Weighted clusters for a compass–Heisenberg-type model on the bond-decorated diamond lattice, K = (1, 1), J = −0.1

Spins 1/2 with Pauli matrices σ = (X, Y, Z) sit on the infinite diamond lattice with an extra site on every bond. Its 3D cell has six sites (A1, A2, B1 to B3, C), and B2(0,−1,0) is B2 shifted by (0,−1,0) cells. Each cell's eight bonds form two symmetry classes:
class 1, K₁ = 1: x-bonds A1–B1, A1–B2, A1–B3; y-bonds A2–B1, A2–B2(0,−1,0), A2–B3(0,0,1) (making sheets)
class 2, K₂ = 1: x-bond A2–C; y-bond A1–C(1,0,0) (making three-site paths)
H = Σ K σᵞᵢσᵞⱼ + J Σ σᵢ·σⱼ counts each bond once, with J = −0.1. Here γ is the bond's own axis. Bound the ground-state energy per site, e.

Bounds are rounded outwards (lower ones down, upper ones up). Unless stated otherwise, gaps and percentages come from the printed numbers.

Let k₁, k₂ be the means of ⟨σᵞσᵞ⟩ over each class and c₁, c₂ those of ⟨σ·σ⟩ over each class. Then e = k₁ + (1/3)k₂ − 0.1 c₁ − (1/30)c₂. A symmetry that permutes the bonds' axes permutes X, Y and Z with them, by a rotation that includes time reversal if the permutation is odd. One bond is diagonal in Bell states, with levels −0.7, −1.1, 0.9, 0.9. Term by term, e ≥ −(4/3) × 1.1 > −1.4667.

Any state bounds e from above. These repeat a unit along the given cell vectors, perhaps with commuting or disjoint gates on top, so that interval arithmetic can evaluate them on the infinite lattice.
optimized unit | repeated by | e ≤
six unentangled spins | (1,0,0) (0,1,0) (0,0,1) | −0.7180
six spins with 8 commuting gates exp(−iθSᶻSᶻ), one a bond, in local axes | (1,0,0) (0,1,0) (0,0,1) | −0.8197
one 11-site and one 7-site cluster | (1,0,0) (1,−2,1) (0,1,1) | −0.8059
one 16-site and one 8-site cluster joined by six 4-site gates | (2,0,1) (0,1,2) (0,1,0) | −0.8265

For Anderson's cluster bound, spread one cell's total couplings, 6 for k₁, 2 for k₂, −0.6 for c₁ and −0.2 for c₂, over the matching terms in a cluster, to make an operator W. Averaged over its symmetry copies, ⟨W⟩ = 6e in the ground state, so e ≥ λ/6 for its lowest eigenvalue λ. The weights can be tuned, and other terms added with weights that cancel over equivalent places, since neither changes that average. These are six of 47 clusters tried with tuned weights, each the best trade-off of bound and simplicity in its size range, except IV, picked as a weaker contrast:
I, B1 with its two neighbours and two further sites: B1, A1, A2, C, C(1,0,0)
II, A1 with its four neighbours and two further sites: A1, B1, C(1,0,0), B2, B3, A2(0,1,0), A2(0,0,−1)
III, A1 with its four neighbours and four further sites: A1, C(1,0,0), A2(1,0,0), B1, B2, B3, A2, A2(0,1,0), A2(0,0,−1)
IV, C with its two neighbours and six further sites: C, A2, A1(−1,0,0), B1, B1(−1,0,0), B2(−1,0,0), B2(0,−1,0), B3(−1,0,0), B3(0,0,1)
V, A1 with its four neighbours and six further sites: A1, C(1,0,0), B1, B2, B3, A2, A2(0,1,0), A2(0,0,−1), C, C(0,1,0), C(0,0,−1)
VI, a class-1 bond with its four neighbours and seven further sites: A1, B1, C(1,0,0), A2, C, B2, B3, B2(0,−1,0), B3(0,0,1), A2(0,1,0), A2(0,0,−1), C(0,1,0), C(0,0,−1)

The table has certified lower bounds on e, with the number of free weights in brackets. The gap is from a row's best bound to the best trial state's energy, relative to that energy's magnitude, 0.8265.
cluster | sites | bonds by class | equal weights | tuned weights | added pair terms | added four-site terms | gap | seconds
I | 5 | 2+2 | −0.9558 | none free | none free | none free | 16% | <0.1
II | 7 | 5+1 | −0.9436 | −0.8806 (4) | −0.8742 (18) | −0.8738 (132) | 5.7% | 1
III | 9 | 6+2 | −0.9567 | −0.8704 (4) | −0.8669 (10) | none free | 4.9% | 0.6
IV | 9 | 6+2 | −0.9896 | none free | none free | none free | 20% | 0.1
V | 11 | 6+4 | −0.9294 | −0.8641 (4) | −0.8554 (17) | not run | 3.5% | 2
VI | 13 | 8+4 | −0.9281 | −0.8593 (12) | not run | not run | 4.0% | 17
On V, tuned weights close 63% of the gap from −0.9294 and added pair terms 8.5%. The 7 sites of II beat the 9 of IV by 0.1158.

Number the sites of V from 1 to 11. Each row's terms share its weight evenly.
for | terms | equal weight | mean in a ground state of that W | tuned weight
k₁ | 1–3, 1–4, 1–5 | 3 | −0.763 | 4.1
k₁ | 3–6, 4–7, 5–8 | 3 | −0.605 | 1.9
k₂ | 1–2 | 0.5 | −0.278 | 1.5
k₂ | 6–9, 7–10, 8–11 | 1.5 | −0.786 | 0.5
c₁ | 1–3, 1–4, 1–5 | −0.3 | −0.492 | −0.6
c₁ | 3–6, 4–7, 5–8 | −0.3 | 0.781 | 0
c₂ | 1–2 | −0.05 | 0.934 | −0.2
c₂ | 6–9, 7–10, 8–11 | −0.15 | 0.135 | 0
Equal weights let k₂ be −0.786 on 6–9 but −0.278 on the equivalent 1–2. Tuning gives these two terms the weights 0.17 and 1.5, and both means become −0.567 in a mixture of the tuned W's lowest states. With these rounded weights, interval Cholesky factorization proves W ≥ −5.1846, so e ≥ −0.8641.

That optimum still tells apart operators that the lattice makes equivalent. Added terms equalize the sets (a), (b) and (c) in turn, each the best of up to four tried, using three of the 13 further free weights.
set | added terms | mean just before its turn | weight
(a) | X₁X₉, X₁X₁₀, X₁X₁₁ | 0.300 | −0.31
(a) | Y₂Y₆, Y₂Y₇, Y₂Y₈ | 0.577 | 0.31
(b) | X₂X₉, X₂X₁₀, X₂X₁₁ | 0.446 | 0.08
(b) | Y₂Y₉, Y₂Y₁₀, Y₂Y₁₁ | 0.347 | −0.08
(c) | X₂X₃, X₂X₄, X₂X₅ | −0.579 | −0.13
(c) | Y₃Y₉, Y₄Y₁₀, Y₅Y₁₁ | −0.548 | 0.13
The eight earlier weights are now 4.24, 1.76, 1.67, 0.33, −0.66, 0.06, −0.21, 0.01. With this rounding, W ≥ −5.1415, so e ≥ −0.8570, a gain of 0.0071. With unrounded weights, the three steps bring 82%, 13% and 5% of the gain. The table's −0.8554 comes from a separate certificate, with all 17 free weights tuned to seven decimals.

The best lower bound is the table's entry for V with added pair terms, whose certificate isn't printed. So −0.8554 ≤ e ≤ −0.8265, which is 0.1085 to 0.1374 below the unentangled state's −0.7180. Diagonalizing 12 sites with periods (2,−1,0) (0,1,0) (0,0,1) gives an uncertified −0.8488.
uncertified mean | optimum of cluster V | best trial state | difference × coefficient in e
k₁ | −0.6525 | −0.6535 | −0.0010
k₂ | −0.5714 | −0.4916 | 0.0266
c₁ | −0.0829 | −0.0466 | −0.0036
c₂ | 0.6195 | 0.4146 | 0.0068
The last column adds up to 0.0288, which differs from cluster V's gap of 0.0289 owing to rounding.

Retuning cluster V, without added terms, at other values of J gives these bounds, beside its uncertified means:
J | e ≥ | k₁ | k₂ | c₁ | c₂
−0.7 | −1.1913 | −0.31 | −0.39 | 0.82 | 0.76
−0.5 | −0.9975 | −0.50 | −0.51 | 0.50 | 0.51
−0.3 | −0.9153 | −0.62 | −0.59 | 0.19 | 0.41
0.1 | −1.0336 | −0.66 | −0.57 | −1.31 | −1.62
0.3 | −1.4127 | −0.64 | −0.58 | −1.40 | −1.58
0.7 | −2.1903 | −0.62 | −0.59 | −1.43 | −1.58
Used as a trial state at another J, the original ground state has energy e + (c₁ + (1/3)c₂)(J + 0.1), which can't be below that row's bound. Since e ≤ −0.8265, J = 0.1 gives c₁ + (1/3)c₂ ≥ (−1.0336 + 0.8265)/0.2 ≥ −1.036 and J = −0.5 gives c₁ + (1/3)c₂ ≤ (−0.9975 + 0.8265)/(−0.4) ≤ 0.428.